Raising a lower bound a few operators at a time: 7 electrons in 5 orbitals of CH₃O···F···SiH₃ with F 1.33 Å from O and 2.88 Å from Si

The reacting complex CH₃O···F···SiH₃, with F 1.33 Å from O and 2.88 Å from Si, in a straight line. We keep 7 electrons in 5 delocalized ROHF/6-31G* orbitals of the doublet, named by their main parts, and freeze the other 36. Filled in the mean field: 1 = sp(O) + σ(F–O), 2 = sp(O) − σ(F–O), 3 = p(O). Half filled: 4 = sp(Si). Empty: 5 = σ*(F–O).

Let a_p and b_p remove an up and a down electron from orbital p, and E_pq = a_p†a_q + b_p†b_q. Then H = Σ h_pq E_pq + ½ Σ (pq|rs) (E_pq E_rs − δ_qr E_ps) is defined by these rounded integrals, with h_pq = h_qp and (pq|rs) = (qp|rs) = (rs|pq). Any others are set to zero. That can drop small repulsion integrals, apart from their mean field, which we add to h. With that and the rounding, this H is only a model of the active space. Energies are in millihartree.
h11 = −4537, h22 = −4050, h33 = −3995, h44 = −1294, h55 = −3475, h12 = −168, h14 = −94, h15 = 488, h24 = 100, h25 = −206, h45 = 240
(11|11) = 794, (11|22) = 652, (11|33) = 643, (11|44) = 179, (11|55) = 731, (22|22) = 723, (22|33) = 660, (22|44) = 160, (22|55) = 640, (33|33) = 799, (33|44) = 149, (33|55) = 620, (44|44) = 418, (44|55) = 190, (55|55) = 755
(12|12) = 148, (13|13) = 73, (14|14) = 2, (15|15) = 165, (23|23) = 61, (24|24) = 3, (25|25) = 136, (35|35) = 31, (45|45) = 7
(11|12) = −27, (11|14) = 25, (11|15) = −75, (11|24) = −17, (11|25) = −48, (11|45) = −44, (22|12) = 78, (22|14) = 15, (22|15) = −44, (22|24) = −26, (22|25) = 62, (22|45) = −42, (33|12) = 93, (33|14) = 22, (33|15) = −141, (33|24) = −26, (33|25) = 93, (33|45) = −47, (44|12) = −23, (44|14) = −9, (44|15) = 19, (44|24) = 13, (44|25) = −26, (44|45) = 23, (55|12) = −56, (55|14) = 22, (55|15) = −30, (55|24) = −19, (55|25) = −37, (55|45) = −43
(12|15) = −82, (12|24) = −7, (12|25) = 96, (12|45) = −5, (13|23) = 47, (13|34) = 3, (13|35) = −33, (14|15) = −11, (14|45) = −2, (15|24) = 6, (15|25) = −84, (15|45) = 13, (24|25) = −11, (24|45) = 3, (25|45) = −9, (34|35) = −3

E₀ is the lowest energy of this finite-basis H for 7 electrons with total spin 1/2. ⟨H⟩ is linear in the moments γ_pq = ⟨E_pq⟩ and Γ(pq|rs) = ⟨E_pq E_rs⟩ − δ_qr γ_ps, the spin-free one- and two-electron reduced density matrices (RDMs). As H is real, we can take the state to be real, with γ_pq = γ_qp and Γ(pq|rs) = Γ(rs|pq) = Γ(qp|sr). Minimizing ⟨H⟩ over all values of the moments that meet a chosen set of necessary conditions is a semidefinite program, and gives a lower bound (the variational 2-RDM method, or bootstrap).

Our operators are the excitations E_pq, the triplet excitations M_pq = √6 b_p†a_q, the singlet pairs S_pq = b_q a_p + b_p a_q, the triplet pairs T_pq = √6 a_q a_p, the hole pairs S† and T†, and c_p = √2 a_p and c†. The square roots only clear fractions. Averaging a state over all directions of its spin leaves γ and Γ unchanged, so we always do so, for trial states too. Then γ and Γ determine the averages of our operators' products. Normal ordering gives
⟨E_pq†E_rs⟩ = δ_pr γ_qs + Γ(qp|rs)
⟨S_pq†S_rs⟩ = Γ(pr|qs) + Γ(ps|qr)
⟨T_pq†T_rs⟩ = Γ(pr|qs) − Γ(ps|qr)
For holes, add 2δ_pq w_rs + 2δ_rs w_pq − δ_ps w_rq − δ_rq w_ps to each Γ(pq|rs), where w = δ − γ.

The N-representability conditions that we impose are:
- Sum rules, two for the number of electrons and one for the total spin: Σ γ_pp = 7, Σ_r Γ(pq|rr) = 6γ_pq and Σ Γ(pq|qp) = −12.
- Box bounds: 0 ≤ γ_pp ≤ 2, 0 ≤ Γ(pp|qq) ≤ 4, and any other γ is within ±1 and Γ within ±2.
- ⟨A†A⟩ ≥ 0 for each single operator A above.
- The square O†O has ⟨O†O⟩ ≥ 0 for every real combination O of the operators in a chosen basis, so that their moment matrix ⟨A†B⟩ is positive semidefinite. It has a block for each type of operator, and the constant 1 counts as type E. Complete blocks give the P (S, T), Q (S†, T†) and G (E, M) conditions.

This H is small enough to diagonalize, so we do that first. To make a trial state, we take the main kets of the exact lowest state, and optimize and round their amplitudes. This trial state, which we don't normalize, gives an upper bound. In its kets, pq creates the singlet pair a_p†b_q† + a_q†b_p†, pp creates a_p†b_p†, and a lone p creates a_p†.
ψ = 100|11 22 33 4⟩ − 9|11 33 55 4⟩ − 7|22 33 55 4⟩ − 5|12 33 55 4⟩ − 2|11 22 55 4⟩ − |15 22 33 4⟩ + |22 33 55 1⟩
Its energy is U ≈ −15949.166, and its correlation energy, counted from its first ket, is 34. The orbitals hold 1.99, 1.98, 2.00, 1.00 and 0.04 electrons, each rounded separately. By the gap we mean U minus the lower bound, and by a gain or loss a rise or fall of the lower bound. We also solve with complete blocks beforehand, and use that bound and E₀ to judge our progress and decide when to stop.

We start with these operators in the basis:
Complete blocks: M, S
The bound is then −16258.

At each step we look for single operators or small groups that would rule out the current minimizer, and shortlist them, mainly by cheap estimates that use ψ. We try each candidate by solving again, and keep the one that raises the bound most per operator. Those that we show or work through are picked afterwards: the winner, and a sample that favours large gains and violations. Choices are made before rounding, and ties or very near ties are broken arbitrarily. Gains, losses and computed bounds follow from the rounded gaps, so a very small gain or loss shows as zero. Moments, matrix entries, weights and other diagnostics are each rounded from unrounded values, so they can disagree in the last digits, or show as zero when small. Numbers are computed in floating point unless they are called proved. Proved bounds are rounded outwards, and the windows between them come from the printed numbers, as do percentages. By the minimizer we mean the optimal moments, taken near their analytic centre if they aren't unique.

The dual solution is a certificate: it writes ⟨H⟩ as the bound plus nonnegative terms, such as weighted squares. A term's slack is its value in ψ, so the slacks add up to the gap and show where the bound, or ψ, falls short. In a tight certificate, an operator's square can therefore have a large weight only if the operator nearly annihilates ψ. A certificate's split into squares isn't unique, so squares that we quote in different places can come from different splits.

Step 1. The gap is 309. We try 22 candidates, and show 9.
Slack in each block or other part of the certificate, leaving out any that rounds to zero: single operators 4, M 265, S 40.
(a) The minimizer has Γ(25|33) = −0.96 (0.00 in ψ; coefficient 186 in ⟨H⟩, counting every term with this moment) and Γ(15|44) = −0.80 (−0.02 in ψ; coefficient 38 in ⟨H⟩). For A = E25, B = E44, C = E15 and D = E33,
⟨A†A⟩ = γ55 + Γ(25|52) = 0.02
⟨A†B⟩ = Γ(25|44) = 0.58, ⟨B†B⟩ = γ44 + Γ(44|44) = 1.24
⟨A†C⟩ = Γ(15|52) = 0.32, ⟨B†C⟩ = Γ(15|44) = −0.80, ⟨C†C⟩ = γ55 + Γ(15|51) = 0.22
⟨A†D⟩ = Γ(25|33) = −0.96, ⟨B†D⟩ = Γ(33|44) = 1.74, ⟨C†D⟩ = Γ(15|33) = 0.66, ⟨D†D⟩ = γ33 + Γ(33|33) = 2.36
So O = A − B − 0.9C + 0.8D has ⟨O†O⟩ = −5.5, against 0.44 in ψ.
Adding E15, E25, E33 and E44 gains 195.
(b) The minimizer has γ55 = 1.00 (0.04 in ψ) and Γ(14|45) = 0.95 (0.01 in ψ; coefficient −4 in ⟨H⟩). For A = T14†, B = T24† and C = T45†,
⟨A†A⟩ = 6 − 3γ11 − 3γ44 + Γ(11|44) − Γ(14|41) = 0.21
⟨A†B⟩ = −3γ12 + Γ(12|44) − Γ(14|42) = 1.03, ⟨B†B⟩ = 6 − 3γ22 − 3γ44 + Γ(22|44) − Γ(24|42) = 0
⟨A†C⟩ = 3γ15 + Γ(14|45) − Γ(15|44) = 1.53, ⟨B†C⟩ = 3γ25 + Γ(24|45) − Γ(25|44) = −1.39, ⟨C†C⟩ = 6 − 3γ44 − 3γ55 + Γ(44|55) − Γ(45|54) = 0.64
So O = A − B − C has ⟨O†O⟩ = −7.1, against 3.1 in ψ.
Adding T14†, T24† and T45† gains 111.
Gains from other candidates: E31, E32 and E35 → 44; E32 and E35 → 27; S11†, S22†, S33† and S55† → 95; S11† and S33† → 22; S15† and S25† → 46; T14, T24 and T45 → 44; T23† and T35† → 54.
We keep E15, E25, E33 and E44. To see why E44 and E33 go together, note that E44|11 22 33 4⟩ = 0.5 E33|11 22 33 4⟩. So this ket of ψ is annihilated by E44 − 0.5 E33. Its square averages to less than 0.001 in ψ, against 1.0 for E44 alone. The new certificate has E33 in the square of E44 + 0.93 E15 − 0.72 E25 − 0.58 E33, with weight 81, and its cross terms with E33 supply 67 of the coefficient 186 of Γ(25|33) in ⟨H⟩.

In tables, O combines the new operators, and perhaps some already in the basis, so that its square has a negative average at the minimizer.

Step 2. The gap is 113.6. We try 23 candidates, and show 7.
Slack by part: single operators 5, E 6, M 55, S 48.
Terms with most slack, taking at most one from each block: the square of S55 + 0.61 S15 − 0.6 S25 − 0.44 S12 + … with weight 54 has 43; the square of M12 + 0.73 M15 − 0.49 M44 − 0.42 M22 + … with weight 20 has 20.
The off-diagonal moments that lower the minimizer's energy most, relative to ψ, are Γ(12|33) = −0.33 (0.03 in ψ; coefficient 186 in ⟨H⟩), Γ(15|51) = −0.37 (−0.02 in ψ; coefficient 165 in ⟨H⟩) and γ15 = −0.07 (−0.02 in ψ; coefficient 976 in ⟨H⟩).
The minimizer has Γ(33|33) = 1.45 (2.00 in ψ) and Γ(23|23) = −0.24 (0.00 in ψ; coefficient 61 in ⟨H⟩). For A = S22† and B = S33†,
⟨A†A⟩ = 4 − 4γ22 + 2Γ(22|22) = 0
⟨A†B⟩ = 2Γ(23|23) = −0.48, ⟨B†B⟩ = 4 − 4γ33 + 2Γ(33|33) = 0
So O = A + B has ⟨O†O⟩ = −1.0, against 0.05 in ψ.
Adding S22† and S33† gains 21.1.
Other candidates:
add | O | ⟨O†O⟩ | in ψ | gain
E12 | E12 − 0.7 E44 + 0.4 E33 | −0.64 | 0.033 | 27.1
E21 | E21 − 0.7 E44 + 0.5 E33 | −0.62 | 0.13 | 27.3
E24 | E24 + 0.6 E44 − 0.4 E33 | −0.32 | 0.050 | 13.7
S11†, S22†, S33† | S33† + 0.9 S22† + 0.8 S11† | −1.8 | 0.10 | 44.0
S12†, S33† | S12† + S33† | −0.77 | 0.004 | 30.4
T14†, T24†, T25† | T14† − 0.7 T24† − 0.5 T25† | −1.1 | 0.07 | 8.2
We keep E21, which moves an electron from sp(O) + σ(F–O) to sp(O) − σ(F–O). Since E21 puts an electron into the nearly full sp(O) − σ(F–O), it nearly annihilates ψ, and its square averages to only 0.026 there. The new certificate has E21 in the square of E44 + 0.84 E15 − 0.59 E25 − 0.56 E33 − 0.52 E21, with weight 84, and its cross terms with E21 supply 49 of the coefficient 186 of Γ(12|33) in ⟨H⟩.

Step 3. The gap is 86.3. We try 22 candidates, and show 9.
(a) The minimizer has Γ(25|44) = 0.16 (0.00 in ψ; coefficient −52 in ⟨H⟩) and Γ(25|52) = −0.25 (−0.02 in ψ; coefficient 136 in ⟨H⟩). For A = E25, B = E44, C = E33 and D = E52,
⟨A†A⟩ = γ55 + Γ(25|52) = 0.19
⟨A†B⟩ = Γ(25|44) = 0.16, ⟨B†B⟩ = γ44 + Γ(44|44) = 1.24
⟨A†C⟩ = Γ(25|33) = −0.13, ⟨B†C⟩ = Γ(33|44) = 1.77, ⟨C†C⟩ = γ33 + Γ(33|33) = 3.35
⟨A†D⟩ = Γ(25|25) = −0.44, ⟨B†D⟩ = Γ(25|44) = 0.16, ⟨C†D⟩ = Γ(25|33) = −0.13, ⟨D†D⟩ = γ22 + Γ(25|52) = 1.56
So O = A − 0.7B + 0.4C + 0.4D has ⟨O†O⟩ = −0.22, against 0.20 in ψ.
Adding E52 gains 18.8.
(b) The minimizer has Γ(12|51) = 0.16 (0.00 in ψ; coefficient −164 in ⟨H⟩), γ22 = 1.81 (1.98 in ψ), Γ(15|51) = −0.33 (−0.02 in ψ; coefficient 165 in ⟨H⟩), γ11 = 1.88, γ25 = 0.00, γ55 = 0.44, Γ(12|12) = −0.12, Γ(12|15) = 0.02 and Γ(12|21) = −1.74. For O = E12 − 0.7 E15 + 0.5 E21,
⟨O†O⟩ = [γ22 + Γ(12|21)] + 0.49[γ55 + Γ(15|51)] + 0.25[γ11 + Γ(12|21)] − 1.4[γ25 + Γ(12|51)] + Γ(12|12) − 0.7Γ(12|15) = 0.070 + 0.054 + 0.035 − 0.224 − 0.120 − 0.014 = −0.199, against 0.045 in ψ.
Adding E12 gains 11.4.
Gains from other candidates: the constant → 8.1; E11 → 5.1; E22 → 2.1; E24 → 9.4; E51 → 15.9; S11†, S22† and S55† → 41.4; T15† and T25† → 9.3.
We keep E52, which moves an electron from sp(O) − σ(F–O) to σ*(F–O). The new certificate has E52 in the square of E15 + 0.83 E44 − 0.65 E21 − 0.32 E52 + …, with weight 79, and its cross terms with E52 supply −42 of the coefficient −52 of Γ(25|44) in ⟨H⟩.

Step 4. The gap is 67.5. We try 24 candidates, and show 11.
Slack by part: single operators 4, E 11, M 37, S 16.
(a) The minimizer has Γ(11|11) = 1.797 (1.98 in ψ), Γ(15|15) = −0.32 (−0.14 in ψ; coefficient 165 in ⟨H⟩), γ11 = 1.898, γ55 = 0.33 and Γ(55|55) = 0.25. For O = S11† + 0.2 S55†,
⟨O†O⟩ = [4 − 4γ11 + 2Γ(11|11)] + 0.04[4 − 4γ55 + 2Γ(55|55)] + 0.8Γ(15|15) = 0.002 + 0.127 − 0.256 = −0.127, against 0.066 in ψ.
Adding S11† and S55† gains 7.8.
(b) The minimizer has Γ(15|51) = −0.23 (−0.02 in ψ; coefficient 165 in ⟨H⟩) and Γ(15|44) = −0.11 (−0.02 in ψ; coefficient 38 in ⟨H⟩). For A = E15, B = E44, C = E33 and D = E51,
⟨A†A⟩ = γ55 + Γ(15|51) = 0.102
⟨A†B⟩ = Γ(15|44) = −0.111, ⟨B†B⟩ = γ44 + Γ(44|44) = 1.17
⟨A†C⟩ = Γ(15|33) = −0.016, ⟨B†C⟩ = Γ(33|44) = 1.853, ⟨C†C⟩ = γ33 + Γ(33|33) = 3.55
⟨A†D⟩ = Γ(15|15) = −0.323, ⟨B†D⟩ = Γ(15|44) = −0.11, ⟨C†D⟩ = Γ(15|33) = −0.02, ⟨D†D⟩ = γ11 + Γ(15|51) = 1.67
So O = A + 0.5B − 0.28C + 0.2D has ⟨O†O⟩ = −0.030, against 0.045 in ψ.
Adding E51 gains 14.7.
(c) The minimizer has Γ(24|44) = −0.10 (0.00 in ψ; coefficient 26 in ⟨H⟩) and γ24 = 0.09 (0.00 in ψ; coefficient 200 in ⟨H⟩). For A = S44† and B = S24†,
⟨A†A⟩ = 4 − 4γ44 + 2Γ(44|44) = 0
⟨A†B⟩ = −2γ24 + 2Γ(24|44) = −0.38, ⟨B†B⟩ = 2 − γ22 − γ44 + Γ(22|44) + Γ(24|42) = 0.16
So O = A + 0.8B has ⟨O†O⟩ = −0.51, against 0.005 in ψ.
Adding S24† and S44† gains 5.9.
Gains from other candidates: E11 → 4.6; E12 → 8.2; E22 → 2.0; E24 → 7.4; E45 → 7.9; S11† and S22† → 14.3; S11†, S22† and S55† → 33.0; S22† and S55† → 8.1.
We keep E51, which moves an electron from sp(O) + σ(F–O) to σ*(F–O).

Step 5. The gap is 52.8. We try 23 candidates, and show 6.
Terms with most slack: the square of E15 − 0.58 E21 − 0.54 E25 + 0.44 E44 + … with weight 163 has 12; the square of M12 + 0.97 M15 − 0.69 M25 − 0.37 M55 + … with weight 36 has 9.
Off the diagonal, the energy is lowered most by Γ(15|51) = −0.19 (−0.02 in ψ; coefficient 165 in ⟨H⟩), Γ(25|25) = −0.35 (−0.18 in ψ; coefficient 136 in ⟨H⟩) and γ15 = −0.042 (−0.018 in ψ; coefficient 976 in ⟨H⟩).
add | O | ⟨O†O⟩ | in ψ | gain
E14 | E14 − 0.6 E44 + 0.3 E33 | −0.062 | 0.0067 | 0.8
E24 | E24 + 0.7 E44 − 0.4 E33 | −0.24 | 0.020 | 7.5
S11†, S22†, S33†, S55† | S22† + 0.9 S11† + 0.8 S33† + 0.4 S55† | −1.4 | 0.21 | 37.1
S11†, S22†, S55† | S22† + 0.9 S11† + 0.3 S55† | −0.67 | 0.085 | 25.6
S24†, S44† | S44† + 0.9 S24† | −0.59 | 0.007 | 6.9
T15†, T25†, T45† | T25† − 0.9 T15† + 0.2 T45† | −0.44 | 0.12 | 10.6
We keep S11†, S22†, S33† and S55†. Note that S22†|11 33 55 4⟩ = S55†|11 22 33 4⟩. These kets have amplitudes −9 and 100 in ψ, so they cancel in S22† + 0.09 S55†. Its square averages to 0 in ψ, against 0.032 for S22† alone. The new certificate has S55† in the square of S11† + 0.93 S22† + 0.52 S33† + 0.2 S55†, with weight 61, and its cross terms with S55† supply 47 of the coefficient 136 of Γ(25|25) in ⟨H⟩.

Step 6. The gap is 15.66. We try 24 candidates.
Slack by part: single operators 1.0, E 1.9, M 10.6, S 1.8, S† 0.4.
As a check, we then solve for each operator not yet in block E, with these gains: the constant → 2.88; E11 → 1.20; E12 → 0.32; E13 → 0.00; E14 → 0.31; E22 → 0.15; E23 → 0.00; E24 → 4.32; E31 → 0.00; E32 → 0.00; E34 → 0.00; E35 → 0.00; E41 → 0.39; E42 → 1.04; E43 → 0.00; E45 → 0.74; E53 → 0.00; E54 → 1.15; E55 → 0.36.
And for each not yet in block S†: S12† → 4.27; S13† → 0.00; S14† → 0.07; S15† → 1.50; S23† → 0.00; S24† → 0.12; S25† → 0.31; S34† → 0.00; S35† → 0.00; S44† → 0.20; S45† → 0.26.
The best of these is also the best of our candidates. We keep E24, which moves an electron from sp(Si) to sp(O) − σ(F–O). Since E24 puts an electron into the nearly full sp(O) − σ(F–O), it nearly annihilates ψ, and its square averages to only 0.010 there. The new certificate has E24 in the square of E25 + 0.6 E21 − 0.58 E44 − 0.35 E24 + 0.29 E33 + …, with weight 77, and its cross terms with E24 supply −16 of the coefficient −52 of Γ(24|33) in ⟨H⟩.

Step 7. The gap is 11.34. We try 22 candidates, and show 9.
(a) The minimizer has γ12 = −0.004 (0.016 in ψ; coefficient −336 in ⟨H⟩) and Γ(11|22) = 3.88 (3.93 in ψ). For A = S12†, B = S11† and C = S55†,
⟨A†A⟩ = 2 − γ11 − γ22 + Γ(11|22) + Γ(12|21) = 0
⟨A†B⟩ = −2γ12 + 2Γ(11|12) = 0.010, ⟨B†B⟩ = 4 − 4γ11 + 2Γ(11|11) = 0.03
⟨A†C⟩ = 2Γ(15|25) = 0.31, ⟨B†C⟩ = 2Γ(15|15) = −0.34, ⟨C†C⟩ = 4 − 4γ55 + 2Γ(55|55) = 3.81
So O = A − 0.7B − 0.1C has ⟨O†O⟩ = −0.071, against less than 0.0001 in ψ.
Adding S12† gains 4.82.
(b) The minimizer has γ55 = 0.08 (0.04 in ψ) and γ12 = −0.004 (0.016 in ψ; coefficient −336 in ⟨H⟩). For A = T15† and B = T25†,
⟨A†A⟩ = 6 − 3γ11 − 3γ55 + Γ(11|55) − Γ(15|51) = 0
⟨A†B⟩ = −3γ12 + Γ(12|55) − Γ(15|52) = 0.11, ⟨B†B⟩ = 6 − 3γ22 − 3γ55 + Γ(22|55) − Γ(25|52) = 0
So O = A − B has ⟨O†O⟩ = −0.22, against 0 in ψ.
Adding T15† and T25† gains 3.28.
(c) The minimizer has Γ(14|44) = 0.056 (0.00 in ψ; coefficient −18 in ⟨H⟩), γ14 = −0.039 (0.00 in ψ; coefficient −188 in ⟨H⟩), γ44 = 1.018 (1.000 in ψ), γ11 = 1.97, Γ(11|44) = 1.99, Γ(14|41) = −1.00 and Γ(44|44) = 0.04. For O = S14† − S44†,
⟨O†O⟩ = [2 − γ11 − γ44 + Γ(11|44) + Γ(14|41)] + [4 − 4γ44 + 2Γ(44|44)] − 2[2Γ(14|44) − 2γ14] = 0.00 + 0.01 − 0.38 = −0.37, against 0.005 in ψ.
Adding S14† and S44† gains 3.06, and separately they gain 0.36 and 0.13.
Gains from other candidates: E14 → 2.42; E22 → 0.30; S15† → 1.32; S24† → 0.06; S25† → 0.29; T13† and T23† → 0.75.
We keep S12†, which puts a singlet pair into sp(O) + σ(F–O) and sp(O) − σ(F–O). Note that S12†|12 33 55 4⟩ = −S55†|11 22 33 4⟩. These kets have amplitudes −5 and 100 in ψ, so they cancel in S12† − 0.05 S55†. Its square averages to 0 in ψ, against 0.010 for S12† alone. The new certificate has S12† in the square of S12† − 0.24 S11† − 0.09 S22† − 0.09 S55† + …, with weight 202, and its cross terms with S12† supply −69 of the coefficient −168 of Γ(15|25) in ⟨H⟩.

Step 8. The gap is 6.52. We try 22 candidates, and show 6.
add | O | ⟨O†O⟩ | in ψ | gain
E11 | E24 − 0.7 E11 + 0.7 E33 + 0.6 E25 | −0.028 | 0.031 | 0.53
E14 | E14 − 0.8 E44 + 0.4 E33 | −0.13 | 0.007 | 1.69
E22 | E24 + 0.7 E44 − 0.5 E21 − 0.34 E22 | −0.0061 | 0.018 | 0.18
S14†, S44† | S14† − S44† | −0.32 | 0.005 | 1.93
S24† | S12† + 0.7 S24† − 0.1 S55† | −0.017 | 0.015 | 0.53
T13†, T34† | T34† − 0.9 T13† | −0.13 | 0.001 | 0.49
We keep E14, which moves an electron from sp(Si) to sp(O) + σ(F–O). The operator E14 + 0.8 E24 puts an electron into the combination of orbitals φ1 + 0.8φ2 (where φ_p is orbital p), which already holds 2.00 electrons. So its square averages to only 0.0015 in ψ, against 0.0074 for E14 alone. The new certificate has E14 in the square of E15 + 0.92 E44 − 0.77 E14 − 0.44 E33 − 0.27 E24 + …, with weight 20, and its cross terms with E14 supply 14 of the coefficient 44 of Γ(14|33) in ⟨H⟩.

Step 9. The gap is 4.83. We try 22 candidates, and show 8.
Slack by part: single operators 0.18, E 1.02, M 2.33, S 1.13, S† 0.17.
Terms with most slack: the square of M15 − 0.66 M25 − 0.61 M45 + 0.6 M12 + … with weight 24 has 1.1; the square of E25 − 0.94 E44 − 0.81 E15 + 0.58 E21 + … with weight 66 has 0.9.
add | O | ⟨O†O⟩ | in ψ | gain
E11 | E24 − 0.7 E11 + 0.7 E14 + 0.7 E33 + 0.5 E25 | −0.016 | 0.020 | 0.22
E12 | E44 − 0.9 E14 − 0.7 E12 − 0.5 E33 | −0.0046 | 0.014 | 0.11
E42 | E15 + 0.08 E51 + 0.07 E42 − 0.06 E52 + 0.04 E44 | −0.0033 | 0.0058 | 0.35
E45 | E44 − 0.8 E14 − 0.5 E33 + 0.5 E45 − 0.3 E21 | −0.012 | 0.011 | 0.45
E54 | E44 − 0.9 E14 − 0.5 E21 − 0.5 E33 + 0.07 E54 | −0.0037 | 0.015 | 0.48
S15† | S15† − 0.9 S33† | −0.025 | 0.0031 | 1.11
S44† | S44† + 0.8 S22† | −0.11 | 0.021 | 0.17
T12†, T15†, T25† | T25† + 0.9 T12† − 0.9 T15† | −0.070 | 0 | 0.64
We keep S15†, which puts a singlet pair into sp(O) + σ(F–O) and σ*(F–O).

Steps 10 to 17, showing only what we keep:
step | gap | add | O | ⟨O†O⟩ | in ψ | gain
10 | 3.72 | S45† | S33† − 0.1 S45† | −0.018 | 0.011 | 0.49
11 | 3.23 | E54 | E24 + 0.4 E44 − 0.2 E33 + 0.07 E54 + 0.03 E51 | −0.0034 | 0.017 | 0.54
12 | 2.685 | E45 | E44 − 0.8 E14 − 0.5 E33 + 0.5 E45 | −0.0091 | 0.0087 | 0.308
13 | 2.377 | 1 | E44 − 0.7 E14 + 0.4 E45 − 1 | −0.012 | 0.0057 | 0.541
14 | 1.836 | S24† | S22† − 0.7 S24† + 0.1 S55† | −0.0094 | 0.0055 | 0.303
15 | 1.533 | S44† | S44† + 0.9 S22† | −0.20 | 0.026 | 0.234
16 | 1.299 | S14† | S33† + 0.7 S14† + 0.6 S11† + 0.08 S55† | −0.0054 | 0.0044 | 0.132
17 | 1.167 | E42 | (no short one found with round coefficients and a sizeable violation) | – | – | 0.091

With 23 operators added, the bound is −15950.242 and the gap is 1.076. We stop here, because little is left to gain in this way.

Gains from completing one block: E → 0.229; S† → 0.276; T → 0.000; T† → 0.282.
Completing every block, which gives all of P, Q and G, would leave a gap of 0.692. Adding the T1 and T2 conditions as well, ⟨O†O + OO†⟩ ≥ 0 for every cubic O, would leave 0.551.

To see which of the first 16 choices still matter, we take each out of the final basis in turn:
operators | gain when added | loss if removed now
E15, E25, E33, E44 | 195 | 127.6
E21 | 27.3 | 0.145
E52 | 18.8 | 1.284
E51 | 14.7 | 1.143
S11†, S22†, S33†, S55† | 37.1 | 23.87
E24 | 4.32 | 0.144
S12† | 4.82 | 2.11
E14 | 1.69 | 0.060
S15† | 1.11 | 0.297
S45† | 0.49 | 0.477
E54 | 0.54 | 0.096
E45 | 0.308 | 0.584
1 | 0.541 | 0.084
S24† | 0.303 | 0.083
S44† | 0.234 | 0.169
S14† | 0.132 | 0.105

The sum-of-squares certificate for the conditions that we chose, rounded to rational numbers and verified in exact arithmetic, proves E₀ ≥ −15950.243. These are some of its main squares:
weight | operator | slack
200 | S12† − 0.46 S11† − 0.09 S55† − 0.08 S14† + … | 0.03
133 | M15 − 0.31 M22 + 0.28 M25 + 0.18 M21 + … | 0.04
85 | E25 − 0.43 E15 + 0.34 E33 − 0.68 + … | 0.07
78 | S22† + 0.93 S11† + 0.31 S33† + 0.17 S55† + … | 0.14
68 | M25 + 0.38 M55 − 0.32 M12 − 0.2 M21 + … | 0.16
52 | S55 − 0.26 S25 + 0.22 S15 − 0.11 S12 + … | 0.08
The operator M25 + 1.2 M15 puts an electron into the combination of orbitals φ2 + 1.2φ1, which already holds 2.00 electrons. So its square averages to only 0.013 in ψ, against 0.062 for M25 alone.

With the trial state, we have proved −15950.243 ≤ E₀ ≤ −15949.165, a window of 1.078, or 3.2% of ψ's correlation energy. Our earlier diagonalization gave E₀ ≈ −15949.717, so the lower bound is off by 0.526 and the upper by 0.552.